30 + 12 unequal charges on the sphere S² with the Coulomb repulsion 1/r

42 classical particles lie on the unit sphere in ℝ³: 30 of kind A with charge q = 1 and 12 of kind B with charge q = 3. A pair at chord distance r has the energy qq′ times 1/r. Enclose the lowest total energy E₀.

Bounds are rounded outwards (lower ones down, upper ones up). Unless stated otherwise, gaps come from the printed bounds, and shares of the gap are rounded so that they add up.

With t = x·y = 1 − r²/2, two unit charges have f(t) = 1/(2 − 2t)^(1/2). The zonal polynomials of S² are P₁ = t, P₂ = (3t² − 1)/2, P₃ = (5t³ − 3t)/2, P₄ = (35t⁴ − 30t² + 3)/8, … By the addition theorem, Σ_ij z_i z_j P_k(t_ij) ≥ 0 for any weights z.

First take z = q. Then any h = Σ c_k P_k ≤ f with c₁, c₂, … ≥ 0 gives E₀ ≥ [4356c₀ − 138h(1)]/2, as Σq = 66 and Σq² = 138. That is the Delsarte–Yudin problem for M = 726/23 ≈ 31.565 equal particles. If their low multipoles vanished, a particle's partners would have Σ t^j = M⟨t^j⟩ − 1, with the uniform average ⟨t^j⟩, that is −1, 9.5217, −1, 5.313, −1, 3.5093, … The best h of degree m touches f at the nodes t of their Gauss or Radau rule, with weights w, and proves 69 Σ w f. The table skips some m, and uses the unrounded t and w.
m | t (w) | f(t) | lower bound
1 | −0.033 (30.57) | 0.6958 | 1467
2 | −1 (7.62), 0.288 (22.95) | 0.5000, 0.8381 | 1589
3 | −0.593 (15.18), 0.521 (15.38) | 0.5602, 1.022 | 1671.0
4 | −1 (3.36), −0.320 (15.51), 0.626 (11.69) | 0.5000, 0.6155, 1.156 | 1707.3
5 | −0.786 (8.34), −0.048 (13.39), 0.701 (8.84) | 0.5291, 0.6906, 1.293 | 1731.2
9 | −0.947 (2.26), −0.688 (5.91), −0.224 (8.38), 0.320 (8.34), 0.777 (5.68) | 0.5068, 0.5443, 0.6392, 0.8576, 1.496 | 1750.2

A single h touches f at the same t for all pairs, whatever their charges. Instead give pairs of the kinds a and b their own h_ab = c_ab + Σ G_k[a, b] P_k ≤ f. If the matrices G_k are positive semidefinite, each multipole term T_k = ½ Σ_ij q_i q_j G_k[a_i, a_j] P_k(t_ij) is nonnegative, and E is a constant plus Σ_pairs qq′(f − h_ab) + Σ T_k. A certificate of degree 4, checked in interval arithmetic, is
h_AA = 0.8518 + 0.622 P₁ + 0.406 P₂ + 0.245 P₃ + 0.109 P₄
h_AB = 0.8499 + 0.595 P₁ + 0.37 P₂ + 0.203 P₃ + 0.078 P₄
h_BB = 0.8449 + 0.57 P₁ + 0.338 P₂ + 0.169 P₃ + 0.056 P₄
The G_k pass an exact positivity test, with determinants 0.00052, 0.00033, 0.00020, 2.0×10⁻⁵. The constant is qq′c_ab for each pair, less ½q² Σ_k G_k[a, a] for each particle:
E₀ ≥ 435 × 0.8518 + 1080 × 0.8499 + 594 × 0.8449 − 15 × 1.382 − 54 × 1.133 = 1708.3836.

Semidefinite programs give the best certificates. The middle columns are the dual optimum's nearest shell with at least 0.05 partners, as t (partners), and are uncertified.
degree | A around A | A around B | B around B | lower bound | seconds
1 | 0.001 (29) | −0.03 (30) | −0.062 (11) | 1467 | 0.07
2 | 0.334 (22.52) | 0.291 (21.86) | 0.246 (8.52) | 1590 | 0.08
4 | 0.686 (12.79) | 0.628 (9.79) | 0.565 (4.99) | 1709.4 | 0.1
7 | 0.844 (6.63) | 0.764 (4.67) | 0.672 (3.51) | 1754.54 | 0.2
11 | 0.884 (2.76) | 0.796 (6.55) | 0.667 (1.43) | 1761.45 | 0.4
18 | 0.882 (2.41) | 0.803 (6.66) | 0.689 (0.69) | 1762.062 | 0.6
24 | 0.882 (2.39) | 0.803 (6.67) | 0.688 (0.68) | 1762.068 | 0.9

The best of 800 numerical descents (point group C1) has its nearest pairs in these ranges (up to four in a row).
pairs | t (partners) | energy of all such pairs
A around A | 0.91 to −0.99 (29) | 380.060
A around B | 0.83 to 0.75 (5.33), 0.66 to 0.36 (4.92), 0.26 to −1 (19.75) | 925.554
B around B | 0.7 to 0.67 (1.67), 0.43 to 0.34 (1.67), 0.28 to 0.24 (1), 0.12 (0.17) | 456.979
So 1762.068 ≤ E₀ ≤ 1762.593. Relative to the correlation energy (the 346.4 saved over random positions), the gap is 3.6% with a single h of degree 9, and with matrices 85% at degree 1, 50% at 2, 15% at 4, 2.3% at 7, 0.33% at 11, 0.15% at 18 and 0.15% at 24.

From unrounded values, the last gap comes from f − h on AA pairs (19%), f − h on AB pairs (17%), T₁ (7%), T₄ (7%) and other terms, each no larger (50% in all). In the degree-24 certificate, the top eigenvectors of G₁, G₂, …, times the charges, weight a B 2.75, 2.53, 2.27, 1.96, 1.61, 1.23, 0.81, 0.35 times as much as an A, against the charge ratio 3.